The 5fπ level of AlH¹³⁺ at R = 4 bohr

An electron in ℝ³ has H = −½Δ − 13/r_A − 1/r_B in atomic units, with A and B fixed 4 apart. In ξ = (r_A+r_B)/4 and η = (r_B−r_A)/4, 5fπ has axial angular momentum m = 1, one node in ξ and 2 nodes in η. We enclose the 5fπ eigenvalue E.

Bounds are rounded outwards (lower ones down, upper ones up). Gaps and percentages come from the printed numbers, unless stated otherwise.

At R = 0 the level is the 5f state of charge 14, at −98/25. 3pπ, 4dπ and 5fπ never cross, so at large R they end at −169/18 (n = 3 on A), −169/32 (n = 4 on A) and −169/50 (n = 5 on A), 5fπ with parabolic numbers n₁ = 1, n₂ = 2. The multipole series −169/50 − 1/R − 15/(26R²) + 225/(169R³) estimates −3.6453, without proof.

With E = −(1/8)p², 2r_Ar_B(H−E) splits into
X = −∂(ξ²−1)∂ + 1/(ξ²−1) + p²(ξ²−1) − 56ξ on ξ > 1 and Y = −∂(1−η²)∂ + 1/(1−η²) + p²(1−η²) − 48η on |η| < 1.
Let α be X's second eigenvalue, and β Y's third. Both grow with p, and they cancel at the p of 5fπ. So any p and λ with α ≥ λ ≥ −β prove E ≥ −(1/8)p², and the reverse inequalities prove the reverse.

For a lower bound take p = 5.45 and λ = −25.7, and put ν = 56/2p = 560/109 and x = 10.9(ξ−1). Expand in Laguerre functions, f = √x e^(−x/2) Σ cₖLₖ⁽¹⁾(x), whose squared norms go as the binomials C(k+1,1). X is the diagonal 21.8(k+1) − ν(ν−1) − 56, plus D†D with D = x d/dx + x/2 − 451/109, minus 5.45/(x+21.8). D†D is a sum of squares that link neighbouring k. The last term is −1/4 plus more squares, since f²x/(x+21.8) is the minimum of (f−d)² + xd²/21.8 over a second series d with coefficients dₖ. Dropping the squares that reach k ≥ 3 can only lower X + 25.7. It leaves a diagonal tail ≥ 35.3 and this form, exact in the proof and rounded here:
−30.01c₀² − 16.41c₁² + 40.78c₂² + (3.638c₀ + 2c₁)² + 2(2.638c₁ + 3c₂)² + 0.25(c₀ − d₀)² + 0.5(c₁ − d₁)² + 0.75(c₂ − d₂)² + 0.02294(d₀ − d₁)² + 0.06881(d₁ − d₂)².
Gaussian elimination, here and below on the exact form, gives the pivots 0.273 (d₀), −16.8 (c₀), 0.590 (d₁), 4.72 (c₁), 0.810 (d₂), 6.08 (c₂). Each negative one counts an eigenvalue under λ, and with one negative pivot, α ≥ −25.7.

On series Σ (2l+1)uₗPₗ⁽¹⁾(η) of associated Legendre functions, Y − 25.7 has the form Σ C(l+1,2)[(2l+1)(l²+l−73.7)uₗ² + 48(l+2)(uₗ−uₗ₊₁)² + 29.7025(l+2)(l+3)(uₗ−uₗ₊₂)²/(2l+3)]. Dropping the squares that reach l ≥ 11 leaves a tail ≥ 58.3 and this symmetric 10×10 band matrix:
l | diagonal | to l+1 | to l+2 | pivot
1 | 0.186 | −144 | −71.29 | 0.186
2 | −40.91 | −576 | −254.6 | −111525
3 | 89.94 | −1440 | −594.1 | 653
4 | 875.7 | −2880 | −1134 | −1763
5 | 3223 | −5040 | −1919 | 12099
6 | 8578 | −8064 | −2994 | 8824
7 | 19048 | −12096 | −4403 | 10657
8 | 37520 | −17280 | −6191 | 15497
9 | 59379 | −23760 | – | 22039
10 | 71877 | – | – | 19593
With 2 negative pivots, β ≥ 25.7 and E ≥ −(1/8)(5.45)² ≥ −3.72.

For an upper bound keep every square, but set the coefficients with k ≥ 3 or l ≥ 11 to zero, which can only raise α and β. At p = 5.37, λ = −26 and ν = 2800/537, X + 26 gives
−30.74c₀² − 18.53c₁² + 36.65c₂² + (3.714c₀ + 2c₁)² + 2(2.714c₁ + 3c₂)² + 3(1.714c₂)² + 0.25(c₀ − d₀)² + 0.5(c₁ − d₁)² + 0.75(c₂ − d₂)² + 0.02328(d₀ − d₁)² + 0.06983(d₁ − d₂)² + 0.1397d₂²,
with pivots 0.273 (d₀), −16.9 (c₀), 0.591 (d₁), 3.53 (c₁), 0.950 (d₂), −11.2 (c₂), so α < −26. Y − 26 gives Σ C(l+1,2)[(2l+1)(l²+l−74)uₗ² + 48(l+2)(uₗ−uₗ₊₁)² + 28.8369(l+2)(l+3)(uₗ−uₗ₊₂)²/(2l+3)]:
l | diagonal | to l+1 | to l+2 | pivot
1 | −2.791 | −144 | −69.21 | −2.79
2 | −52.83 | −576 | −247.2 | 7376
3 | 57.95 | −1440 | −576.7 | 558
4 | 808.2 | −2880 | −1101 | −2415
5 | 3100 | −5040 | −1863 | 10034
6 | 8376 | −8064 | −2907 | 7923
7 | 18738 | −12096 | −4275 | 8972
8 | 37069 | −17280 | −6010 | 10030
9 | 67151 | −23760 | – | 5009
10 | 113788 | – | – | −185303
With 3 negative pivots, β < 26 and E < −3.60.

Keeping N Laguerre and L Legendre terms, and tuning p, gives these bounds on E. The spreads are the distances between the two bounds on α, and on β, at the true p.
N | L | α spread | β spread | lower | upper | gap/(−E) | time
0 | 0 | – | – | −17.8 | none | – | 6 ms
3 | 4 | 0.3 | 53 | −8.83 | −2.41 | 176% | 10 ms
3 | 6 | 0.3 | 26 | −6.12 | −3.17 | 81% | 8 ms
3 | 8 | 0.3 | 6 | −4.02 | −3.55 | 13% | 8 ms
3 | 10 | 0.3 | 0.4 | −3.680 | −3.632 | 1.3% | 9 ms
4 | 12 | 0.0006 | 0.007 | −3.64090 | −3.64037 | 0.015% | 10 ms
4 | 14 | 0.0006 | 5×10⁻⁵ | −3.640461 | −3.640415 | 0.0013% | 10 ms
5 | 14 | 2×10⁻⁷ | 5×10⁻⁵ | −3.6404296 | −3.6404262 | 9.3×10⁻⁵% | 10 ms
5 | 16 | 2×10⁻⁷ | 2×10⁻⁷ | −3.640426495 | −3.640426470 | 6.9×10⁻⁷% | 10 ms
The first row, with no squares, solves 8p + 28/p − 784/p² = 92.25. With long cuts but one whole group of squares omitted, the bound is −7.18 without 48(1−η) (97% too low), −6.47 without p²(1−η²) (78% too low), −4.17 without D†D (15% too low) and −3.6432 without the differences of the dₖ (0.076% too low). The estimate −3.6453 was 0.13% too low.

Uncertified, the eigenfunctions of X and Y for 5fπ have ⟨ξ⟩ = 1.429, ⟨ξ²⟩ = 2.155, ⟨η⟩ = 0.470 and ⟨η²⟩ = 0.332. So ⟨1/r_A⟩ = (1/2)(1.429 + 0.470)/(2.155 − 0.332) = 0.521, ⟨1/r_B⟩ = (1/2)(1.429 − 0.470)/(2.155 − 0.332) = 0.263. Their unrounded values give ⟨−½Δ⟩ = 3.40 and, by the virial theorem, dE/dR = 0.061.

Stretching AlH¹³⁺ in 5fπ, cuts that reach a gap of 0.01% before rounding give:
R | p | N | L | E
2 | 2.8 | 5 | 10 | [−3.8390, −3.8388]
4 | 5.4 | 4 | 13 | [−3.6405, −3.6404]
6 | 8.0 | 4 | 15 | [−3.5554, −3.5552]
10 | 13 | 4 | 19 | [−3.4844, −3.4842]
15 | 20 | 4 | 23 | [−3.4489, −3.4487]
30 | 39 | 3 | 32 | [−3.4141, −3.4138]